Magnetization curves of an Ising model on the two-layer bcc(110) film, with J₁, J₁′, J₂ and J₂′

The infinite two-layer bcc(110) film consists of the integer points (x, y, z) with z = 0 or 1 and x + y + z even, with metric R² = x² + 2y² + 2z². Each site has a spin σ = ±1, and H = Σ J σᵢσⱼ, counting each pair once, with couplings labelled by symmetry class.

class | R² | example | pairs per site
1 | 3 | (0,0,0) to (1,1,0), Δz = 0 | 2
1′ | 3 | (0,0,0) to (1,0,1), Δz = ±1 | 1
2 | 4 | (0,0,0) to (0,1,1), Δz = ±1 | 1
2′ | 4 | (0,0,0) to (2,0,0), Δz = 0 | 1

Bound the least energy per site E₀ at each magnetization M from 0 to 1, for (J₁, J₁′, J₂, J₂′) = (12, 11, 4, 10), (8, 7, 5, 8) and (3, 2, 1, 1).

With spatial averages M = ⟨σ⟩ and C = ⟨σᵢσⱼ⟩, the energy per site is E = 2J₁C₁ + J₁′C₁′ + J₂C₂ + J₂′C₂′. An inequality that holds in every state of a small cluster can be averaged over all the cluster's symmetry images. That makes it a linear constraint on these moments in any configuration, periodic or not. Below, a, b, c, … are the values on a cluster's sites, in order, and brackets give the classes of their pairs. Coexisting domains of two structures attain the chord between their points (M, E). Kanamori's method proves a chord to be E₀ by writing E minus the chord as a sum of nonnegative terms.

For (12, 11, 4, 10), E = 24C₁ + 11C₁′ + 4C₂ + 10C₂′. A search of periodic cells suggests these structures, with moments (M, C₁, C₁′, C₂, C₂′):
I: σ = −1 only where x ≡ 0 mod 2 (4-site cell); (0, −1, −1, 1, 1); E = −21
II: σ = −1 only where x ≡ 0 mod 3 (6-site cell); (1/3, −1/3, −1/3, 1, −1/3); E = −11
III: σ = −1 only where x + 2y ≡ 0 mod 4 (8-site cell); (1/2, 0, 0, 0, 0); E = 0
IV: σ = +1 everywhere; (1, 1, 1, 1, 1); E = 49

On the pair a (0,0,0), b (1,1,0) [in class 1], L₁ = ⟨(1−a)(1−b)⟩ = 1 − 2M + C₁ ≥ 0.
On the triangle a (0,0,0), b (2,0,0), c (1,1,0) [ac, bc in class 1; ab in 2′], ⟨(a+b+c)²⟩ = 3 + 4C₁ + 2C₂′ ≥ 1, as the sum is odd, so L₂ = 1 + 2C₁ + C₂′ ≥ 0.
On the tetrahedron a (0,0,0), b (2,0,0), c (1,1,0), d (1,0,1) [ac, bc in 1; ad, bd in 1′; cd in 2; ab in 2′], ⟨(a+b+c+d−1)²⟩ = 5 − 8M + 4C₁ + 4C₁′ + 2C₂ + 2C₂′ ≥ 1, so L₃ = 2 − 4M + 2C₁ + 2C₁′ + C₂ + C₂′ ≥ 0.
Chord I–II is exact, as E − (30M − 21) = 4L₁ + (9/2)L₂ + (11/2)L₃ + (3/2)(1 − C₂) ≥ 0.
On (0,0,0), (2,0,0) [in class 2′], L₄ = ⟨(1−a)(1−b)⟩ = 1 − 2M + C₂′ ≥ 0.
On (0,0,0), (1,0,1) [in class 1′], L₅ = ⟨(1−a)(1−b)⟩ = 1 − 2M + C₁′ ≥ 0.
Chord II–III is exact, as E − (66M − 33) = 16L₁ + 4L₃ + 6L₄ + 3L₅ ≥ 0.
On (0,0,0), (0,1,1) [in class 2], L₆ = ⟨(1−a)(1−b)⟩ = 1 − 2M + C₂ ≥ 0.
Chord III–IV is exact, as E − (98M − 49) = 24L₁ + 10L₄ + 11L₅ + 4L₆ ≥ 0.

So in a field, with energy E − hM, M = 0 for 0 < h < 30, M = 1/3 for 30 < h < 66, M = 1/2 for 66 < h < 98 and M = 1 for h > 98. A linear program at fixed M also bounds E₀, starting from the range that the one-site moment leaves each term alone (Fréchet's inequalities). The table gives its bound at the M of I, II and III as larger clusters are admitted, and the worst gap there, relative to the 21 by which I beats a random arrangement with the same M, which has E = 0.

M | 0 | 1/3 | 1/2 | gap
each term alone (Fréchet) | −49 | −49/3 | 0 | 133%
plus L on ≤ 3 sites | −29 | −49/3 | 0 | 38%
plus L on ≤ 4 sites | −21 | −11 | 0 | 0

For (8, 7, 5, 8), E = 16C₁ + 7C₁′ + 5C₂ + 8C₂′. The candidates are:
V: σ = −1 only where x + 2y ≡ 0, 1 mod 4 (8-site cell); (0, 0, 0, −1, −1); E = −13
VI: σ = −1 only where x − z ≡ 0 mod 3 (6-site cell); (1/3, −1/3, 1/3, −1/3, −1/3); E = −22/3
III: M = 1/2, E = 0
IV: M = 1, E = 36

Chord V–VI is exact, as E − (17M − 13) = (9/2)L₂ + (7/2)L₃ + (3/2)L₆ ≥ 0.
Chord VI–III is exact, as E − (44M − 22) = 9L₁ + (7/2)L₃ + (9/2)L₄ + (3/2)L₆ ≥ 0.
Chord III–IV is exact, as E − (72M − 36) = 16L₁ + 8L₄ + 7L₅ + 5L₆ ≥ 0.
So M = 0 for 0 < h < 17, M = 1/3 for 17 < h < 44, M = 1/2 for 44 < h < 72 and M = 1 for h > 72. At M = 0 the linear program's bound, with Fréchet's inequalities always kept, drops from −13 to −22 without L₂ and −20 without L₃. No other single L matters there.

For (3, 2, 1, 1), E = 6C₁ + 2C₁′ + C₂ + C₂′. The candidates are:
I: M = 0, E = −6
III: M = 1/2, E = 0
IV: M = 1, E = 10

Chord I–III is exact, as E − (12M − 6) = 4L₁ + L₃ ≥ 0.
Chord III–IV is exact, as E − (20M − 10) = 6L₁ + L₄ + 2L₅ + L₆ ≥ 0.
So M = 0 for 0 < h < 12, M = 1/2 for 12 < h < 20 and M = 1 for h > 20. At M = 0 the linear program's bound drops from −6 to −8 without L₃. No other single L matters there.

The searches whose results were kept took under 0.01 s, with candidate clusters and inequalities already listed.